Planar squeezing of a spin 20: bounds from sums of squares

How closely can a spin have both S_x = 19 and S_y = 0? The mean of (S_x − 19)² + 0.5 S_y² is that of H + 361. On the 41 states of S = 20, with [S_x, S_y] = iS_z,
H = S_x² + 0.5 S_y² − 38 S_x.
Bound the lowest eigenvalue E.

Bounds are rounded outwards (lower ones down, upper ones up). Gaps and percentages come from the printed numbers, unless stated otherwise.

A coherent state along the unit vector n has ⟨S_x²⟩ = 390 n_x² + 10, so ⟨H⟩ = 390 n_x² + 195 n_y² − 760 n_x + 15. At n = (√0.9516, 0, 0.22), E ≤ −355.25. At the unrounded minimum the curvatures of ⟨H⟩/S are 1.974 and 19.50, so harmonic fluctuations would lower its −355.256 by (√19.50 − √1.974)²/4, to −357.522 (uncertified). With m the projection on the unrounded best n, the states m = 19 and 18 lie 10.7 and 22.8 above m = 20, and |⟨20|H|18⟩| ≈ 6.28. Mixing m ≥ 18 gives E ≤ −356.886, m ≥ 16 gives E ≤ −357.422, m ≥ 12 gives E ≤ −358.041 and m ≥ 4 gives E ≤ −358.176.

Berezin–Lieb. H is an integral over coherent-state projectors, which resolve the identity, of a function found by S_x → 21 n_x and S_x² → 21·21.5 n_x² − 10.5. So E is at least that function's minimum on the sphere. The function is 451.5 n_x² + 225.75 n_y² − 798 n_x − 15.75. Completing squares, E ≥ −15.75 − 399²/451.5 ≥ −368.36.

Real squares. No multiple of the Casimir S_x² + S_y² + S_z² = 420 is needed. Completing each square, E ≥ 0 − 19² ≥ −361.00. Equality would need the sharp values S_x = 19 and S_y = 0, against ΔS_y ΔS_z ≥ |⟨S_x⟩|/2 = 9.5.

Complex squares are positive too, and bring in the commutators:
A = 1.01 S_x − 18.965, A†A = 1.0201 S_x² − 38.3093 S_x + 359.671225,
B = 0.01 S_z − 0.07 iS_y, B†B = 0.0049 S_y² + 0.0001 S_z² − 0.0007 S_x.
With 0.01 times the Casimir,
H + 4.2 = 1.01 S_x² + 0.51 S_y² + 0.01 S_z² − 38 S_x = A†A/1.01 + B†B/0.01 + r S_y² − 18.965²/1.01,
where r = 0.51 − 0.07²/0.01 ≈ 0.020 > 0. So E ≥ −4.2 − 18.965²/1.01 ≥ −360.32.

Diagonalization gives E ≤ −358.17641, which is about 2.92 below the best coherent state's −355.256. Gaps are shares of that 2.92. The ground state's unrounded moments give ⟨A†A/1.01⟩ ≈ 1.6, ⟨B†B/0.01⟩ ≈ 0.43 and ⟨r S_y²⟩ ≈ 0.059. The harmonic estimate is too high by 22%. The best sums of squares of polynomials of degree d in the spin give these bounds, beside the (uncertified) moments of their dual solutions. Each row has its own certificate, which isn't printed, so d = 1 can beat the rounded squares above.
d | operators | E ≥ | gap | ⟨S_x²⟩ | ⟨S_y²⟩ | ⟨S_z²⟩ | ⟨S_x⟩ | time
1 | 4 | −360.28347 | 72% | 352.38 | 1.33 | 66.29 | 18.77 | 20 ms
2 | 9 | −358.18360 | 0.25% | 382.10 | 2.96 | 34.94 | 19.52 | 50 ms
3 | 16 | −358.17646 | 0.0017% | 382.34 | 2.97 | 34.69 | 19.53 | 0.2 s
exact | – | −358.17642 | – | 382.35 | 2.97 | 34.68 | 19.53 | –

For other spins, with the linear terms multiplied by S/20, the energy, that scale and each method's gap are below. The row S = 20 uses the figures above, and the others unrounded ones.
S | E ≤ | scale | Berezin–Lieb | real squares | d = 1 | d = 2
5 | −21.65 | 0.409 | 898% | 221% | 139% | 0.018%
10 | −88.68 | 1.18 | 499% | 133% | 89% | 0.081%
20 | −358.17 | 2.92 | 349% | 97% | 72% | 0.25%
40 | −1438.31 | 6.04 | 315% | 94% | 79% | 1.1%
80 | −5762.57 | 10.3 | 378% | 131% | 121% | 12%